Carrying a lower bound's operators from one geometry to the next: 6 electrons in 5 orbitals of the cation N=[C+]S with its C–S bond stretched to 2.20 Å

The cation CH₂NS⁺ (SMILES N=[C+]S), with its C–S bond stretched from 1.63 to 2.20 Å. It lies in the xy plane. Bond lengths in Å: N–C 1.16. We keep 6 electrons in 5 localized RHF/6-31G* orbitals, and freeze the other 24. Filled in the mean field: 1 = σ(C–S), 2 = π(N–C), 3 = πz(N–C). Empty: 4 = π*(N–C), 5 = πz*(N–C).

Let a_p and b_p remove an up and a down electron from orbital p, and E_pq = a_p†a_q + b_p†b_q. Then H = Σ h_pq E_pq + ½ Σ (pq|rs) (E_pq E_rs − δ_qr E_ps) is defined by these rounded integrals, with h_pq = h_qp and (pq|rs) = (qp|rs) = (rs|pq). Any others are set to zero. That can drop small repulsion integrals. With that and the rounding, this H is only a model of the active space. Energies are in millihartree.
h11 = −2819, h22 = −3022, h33 = −3023, h44 = −2679, h55 = −2668, h14 = −6, h24 = 9, h35 = 11
(11|11) = 582, (11|22) = 347, (11|33) = 345, (11|44) = 438, (11|55) = 439, (22|22) = 559, (22|33) = 514, (22|44) = 521, (22|55) = 481, (33|33) = 563, (33|44) = 484, (33|55) = 517, (44|44) = 551, (44|55) = 505, (55|55) = 547
(12|12) = 16, (13|13) = 16, (14|14) = 50, (15|15) = 50, (23|23) = 23, (24|24) = 146, (25|25) = 14, (34|34) = 14, (35|35) = 144, (45|45) = 22
(11|12) = −2, (11|14) = 2, (11|24) = −106, (11|35) = −104, (22|12) = 2, (22|24) = 65, (22|35) = 55, (33|24) = 58, (33|35) = 67, (44|24) = −11, (44|35) = −6, (55|24) = −9, (55|35) = −14
(12|14) = −27, (13|15) = −26, (23|25) = 5, (23|34) = 5, (23|45) = 18, (24|35) = 117, (25|34) = 14, (25|45) = −3, (34|45) = −2

E₀ is the lowest energy of this finite-basis H for 6 electrons with total spin 0. ⟨H⟩ is linear in the moments γ_pq = ⟨E_pq⟩ and Γ(pq|rs) = ⟨E_pq E_rs⟩ − δ_qr γ_ps, the spin-free one- and two-electron reduced density matrices (RDMs). As H is real, we can take the state to be real, with γ_pq = γ_qp and Γ(pq|rs) = Γ(rs|pq) = Γ(qp|sr). Minimizing ⟨H⟩ over all values of the moments that meet a chosen set of necessary conditions is a semidefinite program, and gives a lower bound (the variational 2-RDM method, or bootstrap).

Our operators are the excitations E_pq, the triplet excitations M_pq = √6 b_p†a_q, the singlet pairs S_pq = b_q a_p + b_p a_q, the triplet pairs T_pq = √6 a_q a_p, the hole pairs S† and T†, and c_p = √2 a_p and c†. The square roots only clear fractions. Averaging a state over all directions of its spin leaves γ and Γ unchanged, so we always do so, for trial states too. Then γ and Γ determine the averages of our operators' products. Normal ordering gives
⟨E_pq†E_rs⟩ = δ_pr γ_qs + Γ(qp|rs)
⟨T_pq†T_rs⟩ = Γ(pr|qs) − Γ(ps|qr)

The N-representability conditions that we impose are:
- Sum rules, two for the number of electrons and one for the total spin: Σ γ_pp = 6, Σ_r Γ(pq|rr) = 5γ_pq and Σ_r Γ(pr|rq) = −γ_pq.
- Box bounds: 0 ≤ γ_pp ≤ 2, 0 ≤ Γ(pp|qq) ≤ 4, and any other γ is within ±1 and Γ within ±2.
- ⟨A†A⟩ ≥ 0 for each single operator A above.
- The square O†O has ⟨O†O⟩ ≥ 0 for every real combination O of the operators in a chosen basis, so that their moment matrix ⟨A†B⟩ is positive semidefinite. It has a block for each type of operator, and the constant 1 counts as type E. Complete blocks give the P (S, T), Q (S†, T†) and G (E, M) conditions.

This H is small enough to diagonalize, so we do that first. To make a trial state, we take the main kets of the exact lowest state, and optimize and round their amplitudes. This trial state, which we don't normalize, gives an upper bound. In its kets, pq creates the singlet pair a_p†b_q† + a_q†b_p†, and pp creates a_p†b_p†.
ψ = 200|11 22 33⟩ − 26|11 33 44⟩ − 25|11 22 55⟩ − 12|11 24 35⟩ − 7|22 33 44⟩ − 7|22 33 55⟩ + 6|11 44 55⟩ + 5|11 23 45⟩ − 4|11 22 35⟩ − 3|11 22 44⟩ − 3|11 24 33⟩ − 3|11 24 55⟩ − 3|11 33 55⟩ − 3|11 35 44⟩
Its energy is U ≈ −11385.253, and its correlation energy, counted from its first ket, is 75. The orbitals hold 2.00, 1.94, 1.94, 0.06 and 0.06 electrons. By the gap we mean U minus the lower bound, and by a gain or loss a rise or fall of the lower bound. We also solve with complete blocks beforehand, and use that bound and E₀ to judge our progress and decide when to stop.

We start from 25 operators, and add 19 by a quick search that, after each solve, takes the candidate with the highest estimated gain per operator. That gives this basis:
Complete blocks: S, T
Block E: E11, E22, E24, E35, E42, E53
Block S†: all but S23†, S25†, S34†, S44†, S45† and S55†
Block T†: T23†, T25†, T34†, T45†
The bound is then −11422.4.

At each step we look for single operators or small groups that would rule out the current minimizer, and shortlist them, mainly by cheap estimates that use ψ. We try each candidate by solving again, and keep the one that raises the bound most per operator. Those that we show or work through are picked afterwards: the winner, and a sample that favours large gains and violations. Choices are made before rounding, and ties or very near ties are broken arbitrarily. Gains, losses and computed bounds follow from the rounded gaps, so a very small gain or loss shows as zero. Moments, matrix entries, weights and other diagnostics are each rounded from unrounded values, so they can disagree in the last digits, or show as zero when small. Numbers are computed in floating point unless they are called proved. Proved bounds are rounded outwards, and the windows between them come from the printed numbers, as do percentages. By the minimizer we mean the optimal moments, taken near their analytic centre if they aren't unique.

In tables, O combines the new operators, and perhaps some already in the basis, so that its square has a negative average at the minimizer.

Steps 1 to 7, showing only what we keep:
step | gap | add | O | ⟨O†O⟩ | in ψ | gain
1 | 37.1 | E33 | E24 + 0.6 E33 − 0.5 E11 + 0.2 E42 + 0.2 E53 | −0.21 | 0.062 | 13.9
2 | 23.16 | S44† | S11† + 0.6 S22† + 0.2 S44† | −0.19 | 0.037 | 7.36
3 | 15.80 | S55† | S11† + 0.4 S33† + 0.2 S55† | −0.12 | 0.058 | 6.44
4 | 9.36 | 1 | E24 + 0.23 E11 + 0.2 E33 + 0.16 E42 + 0.14 E53 − 0.8 | −0.011 | 0.0069 | 1.18
5 | 8.18 | M33, M55 | M33 + 0.8 M55 | −0.075 | 0.014 | 0.39
6 | 7.79 | S23†, S45† | S23† + 0.8 S13† + 0.2 S45† | −0.085 | 0.017 | 0.37
7 | 7.42 | S25† | S15† − 0.7 S25† | −0.027 | 0.019 | 0.29

The dual solution is a certificate: it writes ⟨H⟩ as the bound plus nonnegative terms, such as weighted squares. A term's slack is its value in ψ, so the slacks add up to the gap and show where the bound, or ψ, falls short. In a tight certificate, an operator's square can therefore have a large weight only if the operator nearly annihilates ψ. A certificate's split into squares isn't unique, so squares that we quote in different places can come from different splits.

Step 8. The gap is 7.13. We try 30 candidates, and show 7.
Terms with most slack, taking at most one from each block: the square of E35 + 0.99 E24 − 0.32 E11 + 0.29 E42 + … with weight 177 has 2.1; the square of S11† − 0.55 S24† − 0.55 S35† + 0.11 S14† + … with weight 43 has 1.1; the square of T34† + 0.99 T25† + 0.08 T23† + … with weight 23 has 0.5.
The off-diagonal moments that lower the minimizer's energy most, relative to ψ, are Γ(24|35) = −0.308 (−0.279 in ψ; coefficient 234 in ⟨H⟩, counting every term with this moment), Γ(35|35) = −0.28 (−0.24 in ψ; coefficient 144 in ⟨H⟩) and Γ(24|24) = −0.279 (−0.251 in ψ; coefficient 146 in ⟨H⟩).
Gains from some candidates: E21 → 0.00; M11 → 0.02; M14 → 0.00; M21, M35 and M53 → 0.02; S34† → 0.07; T13† → 0.00; T15† → 0.02.
A larger group can help where its members can't. So when progress is slow, we may also add many of a block's operators at once, and repeatedly drop those that the certificate needs least. Of the groups along the way that are small enough for one step (never over 14) and keep over 15% of the gain that the pruning starts with, we take the one that gains most per operator. Blocks that are hardly violated or lack fewer than four operators are left out. A dash means that the operators added gain too little to be worth pruning, or that pruning left no such group.
block | lowest eigenvalue if complete | missing operators | gain from all | group left by pruning | its gain | per operator
E | −0.13 | 18 | 1.20 | E25, E34, E44, E55 | 0.79 | 0.20
M | −0.14 | 23 | 0.98 | M22, M24, M35, M41, M42, M44, M53 | 0.70 | 0.10
T† | −0.22 | 6 | 0.09 | – | – | –
We keep E25, E34, E44 and E55.

With 13 operators added, the gap is 6.34. We stop here, and accept this gap against the 3.71 that complete blocks would leave. We try removing each operator in turn, and drop 14 that add little. We keep these, with a gap of 6.53:
Block E: 1, E22, E24, E25, E33, E34, E35, E42, E44, E53, E55
Block M: M33, M55
Block S: all but S12, S13 and S15
Block S†: all but S34†
Block T: T24, T35
Block T†: T25†, T34†

The sum-of-squares certificate for the conditions that we chose, rounded to rational numbers and verified in exact arithmetic, proves E₀ ≥ −11391.78. These are some of its main squares:
weight | operator | slack
238 | E24 + 0.54 E35 + 0.43 E33 − 1.51 + … | 1.5
166 | E35 + 0.34 E22 + 0.29 E33 − 1.21 + … | 0.7
52 | S33† + 0.27 S35† + 0.15 S55† + 0.1 S22† + … | 0.2
51 | S22† + 0.27 S24† + 0.15 S44† + 0.03 S35† + … | 0.2
Since E24 puts an electron into the nearly full π(N–C), it nearly annihilates ψ, and its square averages to only 0.076 there.
Since E35 puts an electron into the nearly full πz(N–C), it nearly annihilates ψ, and its square averages to only 0.074 there.
To see why S33† and S55† go together, note that S33†|11 22 55⟩ = S55†|11 22 33⟩. These kets have amplitudes −25 and 200 in ψ, so they cancel in S33† + 0.12 S55†. Its square averages to 0.0039 in ψ, against 0.065 for S33† alone.

With the trial state, we have proved −11391.78 ≤ E₀ ≤ −11385.25, a window of 6.53, or 8.7% of ψ's correlation energy. Our earlier diagonalization gave E₀ ≈ −11385.77, so the lower bound is off by 6.01 and the upper by 0.52.

The next geometry: 6 electrons in 5 orbitals of the cation N=[C+]S. We number each geometry's orbitals to match the last as well as we can, by their names, integrals and mean-field density, and carry each operator over by those numbers. H now has these integrals:
h11 = −3279, h22 = −3071, h33 = −3066, h44 = −2726, h55 = −2655, h12 = 14, h14 = −13, h24 = 32, h35 = 34
(11|11) = 702, (11|22) = 365, (11|33) = 350, (11|44) = 445, (11|55) = 453, (22|22) = 551, (22|33) = 513, (22|44) = 523, (22|55) = 462, (33|33) = 570, (33|44) = 487, (33|55) = 495, (44|44) = 545, (44|55) = 485, (55|55) = 513
(12|12) = 15, (13|13) = 12, (14|14) = 37, (15|15) = 34, (23|23) = 23, (24|24) = 150, (25|25) = 13, (34|34) = 15, (35|35) = 133, (45|45) = 20
(11|12) = −3, (11|14) = 7, (11|24) = −115, (11|35) = −105, (22|24) = 55, (22|35) = 45, (33|14) = 2, (33|24) = 63, (33|35) = 71, (44|24) = −3, (44|35) = 2, (55|14) = 2, (55|24) = −16, (55|35) = −20
(12|14) = −22, (13|15) = −18, (23|25) = 3, (23|34) = 6, (23|45) = 18, (24|35) = 113, (25|34) = 14, (25|45) = −3

As before, we first diagonalize H, solve with complete blocks, and make a trial state:
ψ = 200|11 22 33⟩ − 27|11 33 44⟩ − 23|11 22 55⟩ − 12|11 24 35⟩ + 6|11 44 55⟩ − 5|11 22 35⟩ + 5|11 23 45⟩ − 4|22 33 44⟩ − 3|11 22 44⟩ − 3|11 24 55⟩ − 3|22 33 55⟩ − 2|11 35 44⟩
Its energy is U ≈ −12265.336, and its correlation energy, counted from its first ket, is 68. The orbitals hold 2.00, 1.94, 1.95, 0.06 and 0.05 electrons.

With the same 43 operators, the bound is −12278.40 and the gap is 13.06. This is what removing some of them would lose, for the last H and for this one:
operator | loss before | loss now
E34 | 0.74 | 1.01
E53 | 69.1 | 58.1
E55 | 296 | 324
M33 | 0.23 | 0.20
M55 | 0.23 | 0.20
S24 | 1.07 | 1.40
S25 | 4.38 | 5.01
S34 | 0.14 | 0.20
S15† | 0.98 | 1.40
S24† | 12.12 | 9.61

Step 1. The gap is 13.06. We try 38 candidates, and show 10.
Slack in each block or other part of the certificate, leaving out any that rounds to zero: box bounds 8.0, single operators 0.7, E 2.1, M 0.2, S 0.4, S† 1.1, T 0.1, T† 0.5.
(a) The minimizer has Γ(12|24) = −2 (0.00 in ψ; coefficient 0 in ⟨H⟩), Γ(14|22) = 2 (0.00 in ψ; coefficient 0 in ⟨H⟩), Γ(11|22) = 3.87, Γ(12|21) = −1.93, Γ(22|44) = 0.02 and Γ(24|42) = 0.02. For O = T24 + 0.5 T12,
⟨O†O⟩ = [Γ(22|44) − Γ(24|42)] + 0.25[Γ(11|22) − Γ(12|21)] + [Γ(12|24) − Γ(14|22)] = 0.00 + 1.45 − 4.00 = −2.55, against 1.5 in ψ.
Adding T12 would constrain Γ(12|24) and Γ(14|22), whose box-bound terms have slack 4.9 + 3.1 = 8.0. It gains 7.66.
(b) The minimizer has Γ(14|33) = −1.00 (0.00 in ψ; coefficient 4 in ⟨H⟩), γ22 = 1.94, γ33 = 1.94, γ44 = 0.07, Γ(14|41) = −0.06, Γ(22|22) = 1.92, Γ(22|33) = 3.80 and Γ(33|33) = 1.92. For O = E14 − 0.7 E22 + 0.6 E33,
⟨O†O⟩ = [γ44 + Γ(14|41)] + 0.49[γ22 + Γ(22|22)] + 0.36[γ33 + Γ(33|33)] − 1.4Γ(14|22) + 1.2Γ(14|33) − 0.84Γ(22|33) = 0.01 + 1.89 + 1.39 − 2.80 − 1.20 − 3.19 = −3.90, against 0.09 in ψ.
Adding E14 would constrain Γ(14|22), whose box-bound term has slack 3.1. It gains 7.90.
(c) For O = E12 + 0.6 E42,
⟨O†O⟩ = [γ22 + Γ(12|21)] + 0.36[γ22 + Γ(24|42)] + 1.2Γ(12|24) = 0.01 + 0.71 − 2.40 = −1.68, against 0.71 in ψ.
Adding E12 would constrain Γ(12|24), whose box-bound term has slack 4.9. It gains 7.84.
Gains from other candidates: E21 → 7.71; E41 → 7.78; M13 and M43 → 0.00; M14 → 7.82; M14 and M22 → 7.83; M41 → 7.10; T12† and T24† → 7.89.
We keep E14, which moves an electron from π*(N–C) to σ(C–S).

With 1 operator added, the gap is 5.16. We stop here, and accept this gap against the 2.724 that complete blocks would leave. We try removing each operator in turn, and drop S11 and S14, which add little. The gap is then 5.30.

The sum-of-squares certificate for the conditions that we chose, rounded to rational numbers and verified in exact arithmetic, proves E₀ ≥ −12270.64. These are some of its main squares:
weight | operator | slack
244 | E24 + 0.53 E35 + 0.48 E33 − 1.61 + … | 1.2
164 | E35 + 0.37 E22 + 0.3 E33 − 1.28 + … | 0.6
57 | S33† + 0.26 S35† + 0.13 S55† + 0.1 S22† + … | 0.2
53 | S22† + 0.27 S24† + 0.15 S44† − 0.03 S14† + … | 0.3
Note that S33†|11 22 55⟩ = S55†|11 22 33⟩. These kets have amplitudes −23 and 200 in ψ, so they cancel in S33† + 0.12 S55†. Its square averages to 0.0034 in ψ, against 0.056 for S33† alone.

With the trial state, we have proved −12270.64 ≤ E₀ ≤ −12265.33, a window of 5.31, or 7.8% of ψ's correlation energy. Our earlier diagonalization gave E₀ ≈ −12265.72, so the lower bound is off by 4.92 and the upper by 0.39.

Here is a summary, with the gap that each H has if we give it the final basis, or complete blocks:
C–S in Å | gap at first | added | dropped | kept | gap then | with the final basis | with complete blocks
2.2 | 37.1 | 13 | 14 | 43 | 6.53 | 7.08 | 3.71
1.63 | 13.06 | 1 | 2 | 42 | 5.30 | 5.30 | 2.724